Two-sided Dirac bounds for a muon bound to a Gaussian Gd nucleus

In the continuum in three dimensions (ħ = c = 1, unit mass), the radial Dirac equations are G′ + κG/r = (1 + E − V)F and F′ − κF/r = (1 − E + V)G, with V = −0.467 erf(0.45r)/r. This models a fixed nucleus with Z = 64, with rounded parameters and no other forces, and mc² is taken as 105.7 MeV. Bound the lowest level above −1 for κ = −1 (1s1/2), κ = −2 (2p3/2) and κ = 1 (2p1/2). Errors are relative to the binding energy 1 − E.

Bounds are rounded outwards (lower ones down, upper ones up). Errors come from the printed numbers.

Eliminating F shows that Q = ∫[(G′ + κG/r)²/(1 + E − V) + (1 − E + V)G²] dr vanishes on an eigenfunction. Its denominator is positive for E > −1, as V ≤ 0. Completing the square with any guess y(r) for −F/G gives Q ≥ ∫(1 + y²)(L − E)G² dr, where L = V + (1 − y² + y′ − 2κy/r)/(1 + y²). So E ≥ inf L. Since Q falls as E rises, any G with Q < 0 at a trial energy under 1 puts a level below it (Talman's minimax). Averages are taken in G². From a simple start, and with coefficients from convex optimization, each step adds the term that does best and can be rounded and proved in interval arithmetic, with near ties going to the shorter formula. A few of the others, picked by rank, are compared with it, using unrounded and uncertified optima. The tables give L at a few radii, the lower bound's error, and the time to round and prove it. Errors are measured from the middle of a validated node count's interval.

Take κ = −1 (1s1/2). As V ≥ −0.467/r, E ≥ √(1 − 0.467²) ≥ 0.8842 (62%).
1. With y = 0.16, L = V + (0.9744 + 0.32/r)/1.0256 ≥ 0.907, tightest at r ≈ 2.9.
2. Adding r e^(−r) removes 84% of the error. That gain would be 89% as large with r/(1 + r²) and 35% with r/(0.04 + r²). With y = 0.166 − 0.214r e^(−r), y′ + 2y/r = 0.332/r + 0.214(r − 3)e^(−r) and L ≥ 0.925, tightest at r ≈ 1.5 and 4.7.
3. Adding r/(1 + r) removes 91% of the error. That gain would be 68% as large with 1/(0.5 + r) and 35% with e^(−0.1r). With y = 0.004 − 0.1195r e^(−r) + 0.1892r/(1 + r), y′ + 2y/r = 0.008/r + 0.1195(r − 3)e^(−r) + 0.1892(3 + 2r)/(1 + r)² and L ≥ 0.92803, tightest at r ≈ 4.6 and ∞.
4. Adding r e^(−0.1r) removes 53% of the error. That gain would be 99% as large with r/(100 + r²) and 6.8% with r/(5 + r). The constant drops out. With y = −0.112r e^(−r) + 0.1874r/(1 + r) + 0.0018r e^(−0.1r), y′ + 2y/r = 0.112(r − 3)e^(−r) + 0.1874(3 + 2r)/(1 + r)² + 0.00018(30 − r)e^(−0.1r) and L ≥ 0.92819, tightest at r ≈ 3.1 and 6.5.
A node count gives 0.92833047 < E < 0.92833048.
step | L(0.9) | L(2.4) | L(4.4) | L(7.3) | L(10) | error | time
1 | 1.0720 | 0.9101 | 0.9154 | 0.9288 | 0.9346 | 30% | 9 ms
2 | 0.9447 | 0.9269 | 0.9251 | 0.9279 | 0.9321 | 4.6% | 70 ms
3 | 0.92829 | 0.92845 | 0.92804 | 0.92835 | 0.92894 | 0.42% | 0.2 s
4 | 0.92833 | 0.92833 | 0.92830 | 0.92822 | 0.92845 | 0.20% | 0.2 s
G = r e^(−0.29r) has ⟨V⟩ ≈ −0.111064 and ⟨0.29²/(1.9302 − V)⟩ ≈ 0.041226, whose sum is below −0.0698, so E ≤ 0.9302 (2.6%). G = r e^(−0.371√(r² + 9)) has ⟨V⟩ ≈ −0.114657878 and ⟨(0.371r/√(9 + r²))²/(1.9283333 − V)⟩ ≈ 0.042991108, whose sum is below −0.0716667, so E ≤ 0.9283333 (0.0039%). The Schrödinger equation gives about 0.928860, rest mass included, which these bounds exclude even without the node count.

Take κ = −2 (2p3/2). As V ≥ −0.467/r, E ≥ √(1 − (0.467/2)²) ≥ 0.97235 (2.3%).
1. With y = 0.1184, L = V + (0.98598144 + 0.4736/r)/1.01401856 ≥ 0.97235, tightest at r = ∞.
2. Adding r e^(−r) removes 35% of the error. That gain would be 67% as large with r/√(1 + r²). With y = 0.115 − 0.14r e^(−r), y′ + 4y/r = 0.46/r + 0.14(r − 5)e^(−r) and L ≥ 0.97257, tightest at r ≈ 8.4.
3. Adding r/(400 + r²) removes 73% of the error. That gain would be 99% as large with r e^(−0.05r). With y = 0.1108 − 0.113r e^(−r) + 0.227r/(400 + r²), y′ + 4y/r = 0.4432/r + 0.113(r − 5)e^(−r) + 0.227(2000 + 3r²)/(400 + r²)² and L ≥ 0.97286, tightest at r ≈ 3.3, 8.1 and 19.
A node count gives 0.97296995 < E < 0.97296996.
step | L(3) | L(6.1) | L(10) | L(16) | L(30) | error | time
1 | 0.98112 | 0.97237 | 0.97236 | 0.97235 | 0.97235 | 2.3% | 10 ms
2 | 0.97371 | 0.97300 | 0.97266 | 0.97308 | 0.97346 | 1.5% | 0.1 s
3 | 0.97295 | 0.97299 | 0.97289 | 0.97288 | 0.97306 | 0.41% | 0.2 s
G = r² e^(−0.23r) has ⟨V⟩ ≈ −0.05310993 and ⟨0.23²/(1.973004 − V)⟩ ≈ 0.02611385, whose sum is below −0.026996, so E ≤ 0.973004 (0.13%). G = r² e^(−0.237√(r² + 4)) has ⟨V⟩ ≈ −0.053164037 and ⟨(0.237r/√(4 + r²))²/(1.9729732 − V)⟩ ≈ 0.026137196, whose sum is below −0.0270268, so E ≤ 0.9729732 (0.012%).

Take κ = 1 (2p1/2).
1. With y = −1.358/r + 0.11, y′ − 2y/r = 4.074/r² − 0.22/r and L ≥ 0.9705, tightest at r ≈ 8.1.
2. Adding r/(0.25 + r²) removes 84% of the error. That gain would be 97% as large with 1/(0.5 + r). With y = −1.35/r + 0.117 − 0.103r/(0.25 + r²), y′ − 2y/r = 4.05/r² − 0.234/r + 0.412(1 + 12r²)/(1 + 4r²)² and L ≥ 0.9718, tightest at r ≈ 4.0 and 13.
3. Adding e^(−r) removes 48% of the error. That gain would be 84% as large with r e^(−0.5r). With y = −0.9/r + 0.1164 − 0.556r/(0.25 + r²) − 0.119e^(−r), y′ − 2y/r = 2.7/r² − 0.2328/r + 2.224(1 + 12r²)/(1 + 4r²)² + 0.119(2 + r)e^(−r)/r and L ≥ 0.97192, tightest at r ≈ 4.0 and 11.
A node count gives 0.9720475 < E < 0.9720476.
step | L(3) | L(5.7) | L(9.7) | L(15) | L(20) | error | time
1 | 0.9824 | 0.9711 | 0.9707 | 0.9715 | 0.9723 | 5.5% | 0.1 s
2 | 0.97325 | 0.97210 | 0.97188 | 0.97182 | 0.97192 | 0.89% | 0.2 s
3 | 0.97252 | 0.97207 | 0.97193 | 0.97199 | 0.97213 | 0.46% | 0.3 s
G = r² e^(−0.24r) has ⟨V⟩ ≈ −0.05533585 and ⟨(3/r − 0.24)²/(1.972079 − V)⟩ ≈ 0.02741478, whose sum is below −0.027921, so E ≤ 0.972079 (0.11%). G = r² e^(−0.241√(r² + 1)) has ⟨V⟩ ≈ −0.05511433 and ⟨(3/r − 0.241r/√(1 + r²))²/(1.97206 − V)⟩ ≈ 0.02717399, whose sum is below −0.02794, so E ≤ 0.97206 (0.045%).

Without the node counts, the best bounds above put E(−2) − E(−1) between 4.706 and 4.734 MeV, and E(1) − E(−2) between −0.112 and −0.084 MeV, which fixes the sign of this spin–orbit splitting.